A moment bootstrap for the Hubbard model on the tetragonal lattice at n = 1

Spin-½ electrons move on an infinite three-dimensional lattice. The bond vectors, in the lattice basis, are of two types:
  α (in the layers): (1,0,0), (0,1,0), with t = 1
  β (between layers): (0,0,1), with t = 0.8
Each site has six bonds.

  H = −Σ_bonds t T_ij + Σ_sites (U/2) q_i²,

with T_ij = Σ_σ (c†_iσ c_jσ + h.c.) and q_i = n_i − 1. Here U = 4. There is n = 1 electron per site, and e is the ground-state energy per site. Which families of operators raise the lower bound on e most?

Bounds on e are rounded outwards (lower ones down, upper ones up). Gaps and percentages come from the rounded bounds.

For any operators O_a, the matrix ⟨O_a† O_b⟩ is positive semidefinite. The expectation values (moments) of a ground state averaged over the symmetries of H, particle–hole included, obey this. So the least energy of all symmetric moments that do, and that have the given density, is a lower bound, which a sum of squares certifies. Sites are named by position, so 100 is the site at (1,0,0). The equation of motion
  [c↑(111), H] = −[c↑(011) + c↑(101) + c↑(121) + c↑(211)] − 0.8 [c↑(110) + c↑(112)] + 4(n↓(111) − ½) c↑(111)
suggests which O to try.

Positive density matrices on single bonds, kept throughout, give e ≥ −4.6886. At that optimum the amplitudes g = ⟨c†_i↑ c_j↑⟩ around a site have Σg² = 6 × 0.4922² ≈ 1.454, above Pauli's limit ⟨n↑⟩(1 − ⟨n↑⟩) = 0.500 × 0.500 ≈ 0.250. Operators are taken from windows: those of radius 0 to 2, counted in bonds, around the sites 000 010 hold 2, 12 and 38 sites. Taking as O every c_i and c†_i in the largest window gives −2.0184. That optimum has Σg² = 4 × 0.1901² + 2 × 0.1790² ≈ 0.209. The site is empty, spin up, spin down or doubly occupied with probabilities 0.0188, 0.4812, 0.4812 and 0.0188, for which Cauchy–Schwarz allows 0.4812(√0.0188 + √0.0188)² ≈ 0.036, so no state has these moments. Adding b_iσ = (2n_i,−σ − 1)c_iσ gives −1.3436. With windows of radius 0, 1 and 2 this bound is −4.6886, −1.5060 and −1.3436.

Upper bounds come from trial states. Uncorrelated sites, filled at random so as to minimize just the on-site terms, have energy 0. A Hartree–Fock state in a doubled cell (local spins up to 0.31, hardly any net spin) gives e ≤ −0.9915. Separate rods holding 2/3 of the bonds, in matrix-product states of bond dimension 50, give e ≤ −0.7573. A gap is the distance from a lower bound to −0.9915, relative to the energy 0.9915 gained over the uncorrelated sites.

Each round now tries every remaining family and keeps the best. One-site operators fill the window of radius 2, and the others that of radius 1, which has 15 bonds. Here a pair i, j is a bond; a triple i, j, k is any three connected sites; l is two bonds from i; S is the spin. Adjoints and all spin components are included. The 4-site ρ is the density matrix of the sites 000 001 010 011. A ground state also has ⟨[H, O]⟩ = 0, which is tried for number-conserving O of low degree whose equation needs no new moments. Each entry is the rise of the rounded lower bound, in percent of the distance 0.3521 from −1.3436 to the upper bound, and 0 stands for anything under 0.05.
family | new moments at first | round 1 | round 2 | round 3 | round 4 | round 5
{n_i, n_i², S_i, c†_i c_j} | 189 | 0 | 0 | 0 | 0 | 0
{c_i c_i, c_i c_j} | 68 | 0 | 0 | 0 | 0 | 0
q_i c_j | 92 | 3.1 | 0.1 | 0.2 | kept | kept
S_i c_j | 116 | 9.7 | kept | kept | kept | kept
c†_i c_j c_j | 91 | 0.5 | 0.1 | 0.1 | 0.4 | kept
{c†_i b_j, b†_i b_j} | 255 | 0 | 0 | 0 | 0 | 0
c_i c_j c_k | 334 | 0 | 0 | 0 | 0 | 0
S_i c_l | 403 | 0.6 | 1.6 | kept | kept | kept
4-site ρ | 160 | 0 | 0.1 | 0 | 0 | 0
⟨[H, O]⟩ = 0 | 0 | no equations | no equations | no equations | no equations | 1.4
Once c†_i c_j c_j is in, the gain from ⟨[H, O]⟩ = 0 grows from 0% to 1.4%. Once S_i c_j is in, the gain from S_i c_l grows from 0.6% to 1.6%. Most of what q_i c_j offered in round 1 is also supplied by S_i c_j.

In the ladder each row adds to those above it. The last columns are some uncertified means at one optimum. Sums and limits use their unrounded values.
added | moments | largest matrix | seconds for this solve alone | lower bound | gap | q_i² | T_ij on α | T_ij on β | S_i·S_j on α | S_i·S_j on β | Σg² | its Cauchy–Schwarz limit
bonds only | 13 | 4 | <0.1 | −4.6886 | 373% | 0.412 | 1.969 | 1.969 | −0.441 | −0.441 | 1.454 | 0.242
c_i | 30 | 38 | <0.1 | −2.0184 | 104% | 0.038 | 0.760 | 0.716 | −0.722 | −0.700 | 0.209 | 0.036
b_i | 60 | 76 | <0.1 | −1.3436 | 36% | 0.268 | 0.703 | 0.592 | −0.307 | −0.278 | 0.167 | 0.196
S_i c_j | 176 | 106 | 0.2 | −1.3094 | 32% | 0.302 | 0.714 | 0.607 | −0.121 | −0.105 | 0.173 | 0.211
S_i c_l | 647 | 166 | 1 | −1.3038 | 31% | 0.307 | 0.712 | 0.615 | −0.101 | −0.074 | 0.174 | 0.213
q_i c_j | 830 | 196 | 2 | −1.3031 | 31% | 0.307 | 0.712 | 0.616 | −0.101 | −0.073 | 0.174 | 0.213
c†_i c_j c_j | 1045 | 226 | 3 | −1.3017 | 31% | 0.307 | 0.711 | 0.617 | −0.101 | −0.074 | 0.174 | 0.213
⟨[H, O]⟩ = 0 | 1045 | 226 | 3 | −1.2969 | 31% | 0.322 | 0.720 | 0.627 | −0.096 | −0.072 | 0.179 | 0.218
all the others at once | 2002 | 226 | 11 | −1.2964 | 31% | 0.323 | 0.720 | 0.628 | −0.095 | −0.073 | 0.179 | 0.219
A spin with six neighbours has Σ_j S_i·S_j ≥ −2. In the row 'b_i', a site holds a spin with probability 0.732, which allows −1.464, yet the sum is −1.785. The later rows respect this to 0.01.

From the bound −1.2969 after round 5, leaving out c_i costs 0.2049; b_i costs 0.1461; S_i c_j costs 0.0284; c†_i c_j c_j costs 0.0062; q_i c_j costs 0.0061; ⟨[H, O]⟩ = 0 costs 0.0048; S_i c_l costs 0.0045.

The gap 0.3049 of the best bound splits among the terms of H by the difference of their uncertified means:
term | coefficient per site | mean in the bound | in the best trial state | part of the gap
q_i² | 2 | 0.32276 | 0.30645 | −0.0326
T_ij on α bonds | −2 | 0.71986 | 0.61077 | 0.2182
T_ij on β bonds | −0.8 | 0.62764 | 0.47867 | 0.1192
These approximate parts add up to 0.3048.

Result: −1.2964 ≤ e ≤ −0.9915, a gap of 31%.